The Neumann gap of a polyomino of 16 squares

A B C D · ·
· · E F · ·
· G H I J ·
K L M N O P

With ∂ψ/∂n = 0 on the boundary of these 16 unit squares, the continuum −∇² has λ₁ = 0. Bound λ₂. Where is its eigenfunction steepest?

Bounds are rounded outwards (lower ones down, upper ones up). Widths come from the printed bounds.

Let m be the mean of ψ on a square. Over adjacent pairs, Σ(m − m′)² ≤ ∫|∇ψ|², and the variance within the squares is at most ∫|∇ψ|²/π². Adding the variances between and within them gives 1/λ₂ ≤ 1/a + 1/π², where a is the gap of the squares' graph Laplacian.

Dropping DF, FI, LM, MN and NO leaves a tree. Join every pair of squares by its path. By Cauchy–Schwarz, 16/a is at most the largest total length of the paths through one link.

link | smaller side | sizes | each side's summed distances to it | total length
EH | ABCDEF | 6, 10 | 9, 19 | 6×10 + 10×9 + 6×19 = 264
HI | IJNOP | 5, 11 | 7, 22 | 5×11 + 11×7 + 5×22 = 242
CE | ABCD | 4, 12 | 4, 30 | 4×12 + 12×4 + 4×30 = 216
IJ | JOP | 3, 13 | 3, 34 | 3×13 + 13×3 + 3×34 = 180
GH | GKL | 3, 13 | 3, 28 | 3×13 + 13×3 + 3×28 = 162
JO | OP | 2, 14 | 1, 47 | 2×14 + 14×1 + 2×47 = 136
BC | AB | 2, 14 | 1, 43 | 2×14 + 14×1 + 2×43 = 128
GL | KL | 2, 14 | 1, 41 | 2×14 + 14×1 + 2×41 = 124
OP | P | 1, 15 | 0, 61 | 15 + 61 = 76
AB | A | 1, 15 | 0, 57 | 15 + 57 = 72
KL | K | 1, 15 | 0, 55 | 15 + 55 = 70
CD | D | 1, 15 | 0, 45 | 15 + 45 = 60
IN | N | 1, 15 | 0, 39 | 15 + 39 = 54
EF | F | 1, 15 | 0, 37 | 15 + 37 = 52
HM | M | 1, 15 | 0, 33 | 15 + 33 = 48

So a ≥ 2/33 and λ₂ ≥ 0.0602. The full Laplacian has the diagonal (1, 2, 3, 2, 3, 3, 2, 4, 4, 2, 1, 3, 3, 3, 3, 1). With 0.193 taken off it, the pivots are 0.807, 0.568, 1.05, 0.851, 0.777, −4.17, 1.81, 3.76, 4.01, 1.56, 0.807, 0.932, 1.12, 1.55, 1.26, 0.013. Only F's is negative, so a > 0.193 and λ₂ ≥ 0.189. From above, try a bilinear ψ with these corner values:

22 19 13  8  6  ·  ·
22 19 10  5  4  ·  ·
 · −5 −2  0 −2 −6  ·
−8 −6 −5 −5 −6 −7 −9
−8 −7 −6 −6 −7 −8 −9

Summed from A to P, ∫|∇ψ|² = (54 + 360 + 204 + 52 + 496 + 196 + 52 + 106 + 136 + 84 + 16 + 12 + 6 + 12 + 12 + 16)/6 = 907/3, ∫ψ² = (15156 + 8550 + 3018 + 1216 + 616 + 208 + 754 + 376 + 448 + 1032 + 1900 + 1302 + 1092 + 1302 + 1770 + 2458)/36 = 20599/18 and ∫ψ = −1/2. Without its mean, ψ gives λ₂ ≤ 0.265. On triangles of diameter h, Crouzeix–Raviart elements with Liu's correction, and conforming linear ones, give these lower and upper bounds:

h | edges | lower | upper | width/upper | time
1 | 108 | 0.212 | 0.265 | 20% | 6 ms
1/2 | 408 | 0.225 | 0.245 | 8.2% | 10 ms
1/4 | 1584 | 0.2304 | 0.2381 | 3.2% | 30 ms
1/8 | 6240 | 0.2326 | 0.2356 | 1.3% | 0.2 s (also bounding λ₃ to λ₆)

As the last mesh also gives λ₃ ≥ 0.391, the level is simple. An accurate trial state spends these percentages of its kinetic energy in each square, uncertified:

 3 18 15  4  ·  ·
 ·  · 22 12  ·  ·
 ·  3  8  7  3  ·
<1  1  1  1  1  1

B, C and E take 55% of it, on 19% of the area.